Completing the square for He₂H₆⁹⁺ as a staggered trigonal dumbbell

Nucleus 1 (charge 2) is at (0,0,0.4); nucleus 2 (charge 2) is at (0,0,−0.4); nuclei 3–5 (charge 1) are at height z = 0.8, 0.48 from the z axis, at azimuths 0°, 120° and 240°; nuclei 6–8 (charge 1) are at height z = −0.8, 0.48 from the z axis, at azimuths 60°, 180° and 300°. They are held fixed. An electron in ℝ³, at distances r₁, …, r₈ from them, has H = −½Δ − 2/r₁ − 2/r₂ − 1/r₃ − … − 1/r₈ in atomic units. We bound its ground energy E from below by an inequality that holds point by point.

Bounds are rounded outwards (lower ones down, upper ones up), and the proved floor on W also leaves a small margin. Gaps, and the percentages of them closed, come from the printed numbers.

For any real vector field F, ‖∇ψ + Fψ‖² ≥ 0 shows that E is at least the infimum of W = V + ½div F − ½|F|², V being H's potential. With unit vectors uᵢ pointing away from the nuclei, div uᵢ = 2/rᵢ. So F = 2u₁ + 2u₂ + u₃ + u₄ + u₅ + u₆ + u₇ + u₈ cancels V exactly, but reaches |F| = 10 far away and proves only E ≥ −50.

The point group D₃d makes the sites within {1,2} and {3–8} equivalent. The distances are
site | to 1 | to 2 | to 3 | to 4 | to 5 | to 6 | to 7 | to 8
1 | 0 | 0.8 | 0.625 | 0.625 | 0.625 | 1.29 | 1.29 | 1.29
3 | 0.625 | 1.29 | 0 | 0.831 | 0.831 | 1.67 | 1.87 | 1.67

Keep those cusps but let F = Σ fᵢuᵢ weaken with tᵢ = rᵢ/(rᵢ + 1). Then V + ½div F = Σ [(fᵢ − Zᵢ)/rᵢ + ½uᵢ·∇fᵢ], Zᵢ being the charges. Tuning the coefficients, and then searching among round ones nearby, gives
f₁ = 2 − 2t₁ − t₁² + 3t₁t₂ − 0.5t₁(t₃+t₄+t₅) + t₁(t₆+t₇+t₈),
f₃ = 1 − 2t₃ − 3t₃² + 0.5t₃t₁ + t₃(t₄+t₅) − 0.5t₃(t₆+t₈) + 2t₃t₇,
and the others by symmetry. Far away every t is 1, so Σ fᵢ = 2×3.5 + 6×(−0.5) = 4 and W = −8. At some nearer points, in floating point, with W from the two rounded columns before it:
point | all tᵢ | all fᵢ | V + ½div F | ½F² | W
centroid | 0.29 0.29 0.48 0.48 0.48 0.48 0.48 0.48 | 1.80 1.80 0.10 0.10 0.10 0.10 0.10 0.10 | −10.420 | 0.000 | −10.420
midway 1–3 | 0.24 0.51 0.24 0.40 0.40 0.59 0.61 0.59 | 2.13 1.16 0.72 0.26 0.26 −0.09 −0.42 −0.09 | −8.570 | 2.062 | −10.632
midway 3–4 | 0.32 0.55 0.29 0.29 0.42 0.62 0.63 0.63 | 2.23 1.16 0.60 0.60 0.20 −0.09 −0.35 −0.35 | −7.714 | 3.596 | −11.310
midway 1–6 | 0.39 0.24 0.52 0.52 0.55 0.39 0.47 0.47 | 1.55 1.97 0.07 0.07 −0.16 0.39 0.11 0.11 | −9.585 | 1.985 | −11.570
midway 3–6 | 0.37 0.37 0.46 0.51 0.54 0.46 0.54 0.51 | 1.81 1.81 0.30 0.08 −0.13 0.30 −0.13 0.08 | −8.653 | 3.092 | −11.745
At a nucleus W stays finite, but can depend on the direction of approach: −11.94 ± 0.11 at 1 and −9.94 ± 1.72 at 3. The lowest value that a search finds is −12.098, at the distances 0.87, 0.44, 1.4, 1.4, 1.2, 1.0, 0.64, 0.64 from the nuclei. Points prove nothing between them, so interval arithmetic covers space, up to symmetry, with about 30000 boxes, and proves W ≥ −12.11 in all of them and beyond. Hence E ≥ −12.11.

W is concave in the coefficients, so tuning them is a convex problem. The proved floors below come from unrounded coefficients, tuned with a penalty on their size and a margin far away to spare boxes; the last column is the optimum without those, on sample points and uncertified. If ten million boxes give no proof, the penalty is raised, and the table counts only the last try. Gaps are measured from the top of −11.5222 ≤ E ≤ −11.5163, which 17 Sturmian shells give in 1.8 s.
terms in fᵢ | coefficients | E ≥ | gap/(−E) | boxes | time | optimum
tᵢ | 2 | −14.6 | 27% | 2000 | 0.3 s | −14.6
up to tᵢ² | 4 | −12.7 | 10% | 40000 | 0.3 s | −12.6
up to tᵢ⁴ | 8 | −12.4 | 7.7% | 20000 | 0.3 s | −12.37
up to tᵢ², tᵢtⱼ | 12 | −11.85 | 2.9% | 300000 | 2.9 s | −11.81
up to tᵢ³, tᵢtⱼ | 14 | −11.67 | 1.3% | 6000000 | 43 s | −11.66
up to tᵢ⁴, tᵢtⱼ, tᵢ²tⱼ, tᵢtⱼ² | 32 | −11.621 | 0.91% | 3000000 | 24 s | −11.532

From the optimum −12.6, two more powers of tᵢ close 21% of the gap, and the products tᵢtⱼ instead close 73%. Leaving out one product and its symmetric partners lowers the optimum −11.81 to −11.99 for t₁t₆ (1.29 apart), −11.92 for t₁t₂ (0.8 apart) and −11.88 for t₁t₃ (0.625 apart), but widens the fourth row's optimal gap by under a fifth for t₃t₄ (0.831 apart), t₃t₆ (1.67 apart) or t₃t₇ (1.87 apart).